Ising model on the trellis lattice, with J₁, J₂, J₂′, J₃ and J₄

The infinite trellis lattice has sites (0,0), (0,1), repeated with periods (2,0) and (1,2), with metric R² = x² + 3y². Each site has a spin σ = ±1, and H = Σ J σᵢσⱼ, counting each pair once, with couplings labelled by symmetry class.

class | R² | example | pairs per site
1 | 3 | (0,0) to (0,1) | 1/2
2 | 4 | (1,−1) to (0,0) | 1
2′ | 4 | (0,0) to (2,0) | 1
3 | 7 | (0,0) to (2,1) | 1
4 | 12 | (3,−1) to (0,0) | 1

Bound the ground-state energy per site, E₀, for (J₁, J₂, J₂′, J₃, J₄) = (4, 2, 1, 1, −2), (−3, −2, 1, −1, 1), (3, 1, 1, −1, 2), (−5, 2, 1, 1, −1) and (−4, 2, 3, 2, 1).

With spatial averages C = ⟨σᵢσⱼ⟩, the energy per site is E = (1/2)J₁C₁ + J₂C₂ + J₂′C₂′ + J₃C₃ + J₄C₄. An inequality that holds in every state of a small cluster can be averaged over all the cluster's symmetry images. That makes it a linear constraint on these moments in any configuration, periodic or not. Below, a, b, c, … are the values on a cluster's sites, in order, and brackets give the classes of their pairs. Each step adds a constraint that the last optimum violates, and minimizes E again. The steps were picked from a wider search, with the final certificate known.

For (4, 2, 1, 1, −2), E = 2C₁ + 2C₂ + C₂′ + C₃ − 2C₄. Term by term, E ≥ −8 at the moments (C₁, C₂, C₂′, C₃, C₄) = (−1, −1, −1, −1, 1).
On the equilateral triangle a (1,−1), b (0,0), c (2,0) [ab, ac in class 2; bc in 2′], ⟨(a+b+c)²⟩ = 3 + 4C₂ + 2C₂′ ≥ 1, as the sum is odd, so L₁ = 1 + 2C₂ + C₂′ ≥ 0. It was −2 at the last optimum; now linear programming gives E ≥ −6 at (−1, −1, 1, −1, 1).
On the triangle a (1,−1), b (−2,0), c (0,0) [ac in 2; bc in 2′; ab in 4], (a−b+c)² ≥ 1 gives L₂ = 1 + C₂ − C₂′ − C₄ ≥ 0. It was −2, but (−1, −1/3, −1/3, −1, 1) still reaches −6.
On (0,0), (2,0), (0,1) [ac in 1; ab in 2′; bc in 3], (a+b+c)² ≥ 1 gives L₃ = 1 + C₁ + C₂′ + C₃ ≥ 0. It was −4/3; now E ≥ −14/3 at (−1, −1/3, −1/3, 1/3, 1).
The certificate is E + 14/3 = (2/3)L₁ + (2/3)L₂ + L₃ + (1 + C₁) + (4/3)(1 − C₄), in which no term is negative. From above, a search of periodic cells suggests σ = −1 only where x + 3y ≡ 0, 1, 2 mod 6 (12-site cell). Per cell 6 of 6, 8 of 12, 8 of 12, 4 of 12 and 0 of 12 pairs are antiparallel, which matches the optimum, so E₀ = −14/3.
Relative to the ordering energy (a uniformly random configuration’s energy minus this one’s), 14/3, the gap went 71%, 29%, 29%, 0, and dropping one constraint reopens it to 29% (L₁), 29% (L₂) or 29% (L₃). For general couplings the multipliers are (J₂ + J₂′ − J₃)/3 on L₁, (J₂ − 2J₂′ + 2J₃)/3 on L₂, J₃ on L₃, (J₁ − 2J₃)/2 on (1 + C₁) and (2J₂′ − J₂ − 2J₃ − 3J₄)/3 on (1 − C₄). Varying J₂′ alone, the proof holds for −1 ≤ J₂′ ≤ 2. Below −1 the structure is beaten by σ = −1 only where x + y ≡ 0 mod 2 (4-site cell), with moments (−1, 1, 1, −1, 1).

For (−3, −2, 1, −1, 1), E = −(3/2)C₁ − 2C₂ + C₂′ − C₃ + C₄. With L₁ to L₃, E ≥ −13/2 at (1, 1, −1, 1, −1).
On the sites of L₃, (a+b−c)² ≥ 1 gives L₄ = 1 − C₁ + C₂′ − C₃ ≥ 0. It was −2; now E ≥ −9/2 at (1, 1, −1, −1, −1).
On the sites of L₁, (b+c−a)² ≥ 1 gives L₅ = 1 − 2C₂ + C₂′ ≥ 0. It was −2, but (1, 1, 1, 1, −1) still reaches −9/2.
On the sites of L₂, (a+b−c)² ≥ 1 gives L₆ = 1 − C₂ − C₂′ + C₄ ≥ 0. It was −2; now E ≥ −19/6 at (1, 1/3, −1/3, −1/3, −1).
The certificate is E + 19/6 = L₄ + (2/3)L₅ + (2/3)L₆ + (1/2)(1 − C₁) + (1/3)(1 + C₄). Take σ = −1 only where x ≡ 0, 1, 2 mod 6 (12-site cell). Per cell 0 of 6, 4 of 12, 8 of 12, 8 of 12 and 12 of 12 pairs are antiparallel, which matches the optimum, so E₀ = −19/6.
Relative to the ordering energy, 19/6, the gap went 105%, 42%, 42%, 0, and dropping one constraint reopens it to 42% (L₄), 42% (L₅) or 42% (L₆). The simpler choice of σ = +1 everywhere has moments (1, 1, 1, 1, 1), so the certificate's nonzero term is 1 + C₄ = 2, and it lies (1/3)·2 = 2/3 above the lower bound.

For (3, 1, 1, −1, 2), E = (3/2)C₁ + C₂ + C₂′ − C₃ + 2C₄. With L₁ to L₆, E ≥ −11/2 at (−1, 0, −1, 1, −1).
On the sites of L₂, (a+b+c)² ≥ 1 gives L₇ = 1 + C₂ + C₂′ + C₄ ≥ 0. It was −1; now E ≥ −9/2 at (−1, −1, 1, 1, −1).
On the sites of L₃, (a−b+c)² ≥ 1 gives L₈ = 1 + C₁ − C₂′ − C₃ ≥ 0. It was −2; now E ≥ −23/6 at (−1, 1/3, −1/3, 1/3, −1).
The certificate is E + 23/6 = (1/3)L₅ + (5/3)L₇ + L₈ + (1/2)(1 + C₁) + (1/3)(1 + C₄). Take σ = −1 only where 2x + 3y ≡ 0, 1, 2 mod 6 (6-site cell). Per cell 3 of 3, 2 of 6, 4 of 6, 2 of 6 and 6 of 6 pairs are antiparallel, which matches the optimum, so E₀ = −23/6.
Relative to the ordering energy, 23/6, the gap went 43%, 17%, 0, and dropping one constraint reopens it to 17% (L₅), 43% (L₇) or 17% (L₈). For general couplings the multipliers are (J₂′ − J₂ − J₃)/3 on L₅, (J₂ + 2J₂′ − 2J₃)/3 on L₇, −J₃ on L₈, (J₁ + 2J₃)/2 on (1 + C₁) and (2J₃ + 3J₄ − J₂ − 2J₂′)/3 on (1 + C₄). Varying J₂′ alone, the proof holds for 0 ≤ J₂′ ≤ 3/2. Below 0 the structure is beaten by σ = −1 only where y ≡ 0 mod 2 (2-site cell), with moments (−1, −1, 1, −1, −1). Above 3/2 it is beaten by σ = −1 only where 2x − y ≡ 0, 3 mod 8 (4-site cell), with moments (−1, 0, −1, 1, 0).

For (−5, 2, 1, 1, −1), E = −(5/2)C₁ + 2C₂ + C₂′ + C₃ − C₄. With L₁ to L₈, E ≥ −11/2 at (1, −1/3, −1/3, −1, 1).
On the sites of L₃, (b+c−a)² ≥ 1 gives L₉ = 1 − C₁ − C₂′ + C₃ ≥ 0. It was −2/3, but (1, 0, −1, −1, 1) still reaches −11/2.
On the sites of L₂, (b+c−a)² ≥ 1 gives L₁₀ = 1 − C₂ + C₂′ − C₄ ≥ 0. It was −1; now E ≥ −29/6 at (1, −1/3, −1/3, −1/3, 1).
The certificate is E + 29/6 = (4/3)L₁ + L₉ + (2/3)L₁₀ + (3/2)(1 − C₁) + (1/3)(1 − C₄). Take σ = +1 only where x ≡ 0 mod 3 (6-site cell). Per cell 0 of 3, 4 of 6, 4 of 6, 4 of 6 and 0 of 6 pairs are antiparallel, which matches the optimum, so E₀ = −29/6.
Relative to the ordering energy, 29/6, the gap went 14%, 14%, 0, and dropping one constraint reopens it to 55% (L₁), 14% (L₉) or 14% (L₁₀). As C₃ = −1/3 + (1/3)L₁ + L₉ + (2/3)L₁₀ − (1 − C₁) − (2/3)(1 − C₄), any configuration within ε of E₀ has −1/3 − 2ε ≤ C₃ ≤ −1/3 + ε.

For (−4, 2, 3, 2, 1), E = −2C₁ + 2C₂ + 3C₂′ + 2C₃ + C₄. With L₁ to L₁₀, E ≥ −7 at (1, 0, −1, −1, 0).
The certificate is E + 7 = (1/2)L₁ + L₇ + 2(1 − C₁) + (3/2)(1 + C₂′) + 2(1 + C₃). Take σ = −1 only where 2x − y ≡ 0, 7 mod 8 (4-site cell). Per cell 0 of 2, 2 of 4, 4 of 4, 4 of 4 and 2 of 4 pairs are antiparallel, which matches the optimum, so E₀ = −7.
Relative to the ordering energy, 7, dropping one constraint reopens the gap to 14% (L₁) or 14% (L₇). The simpler choice of σ = −1 only where y ≡ 0 mod 2 (2-site cell) has moments (−1, −1, 1, −1, −1), so the certificate's nonzero terms are 1 − C₁ = 2 and 1 + C₂′ = 2, and it lies 2·2 + (3/2)·2 = 7 above the lower bound.

The searches whose results were kept took 0.4 s.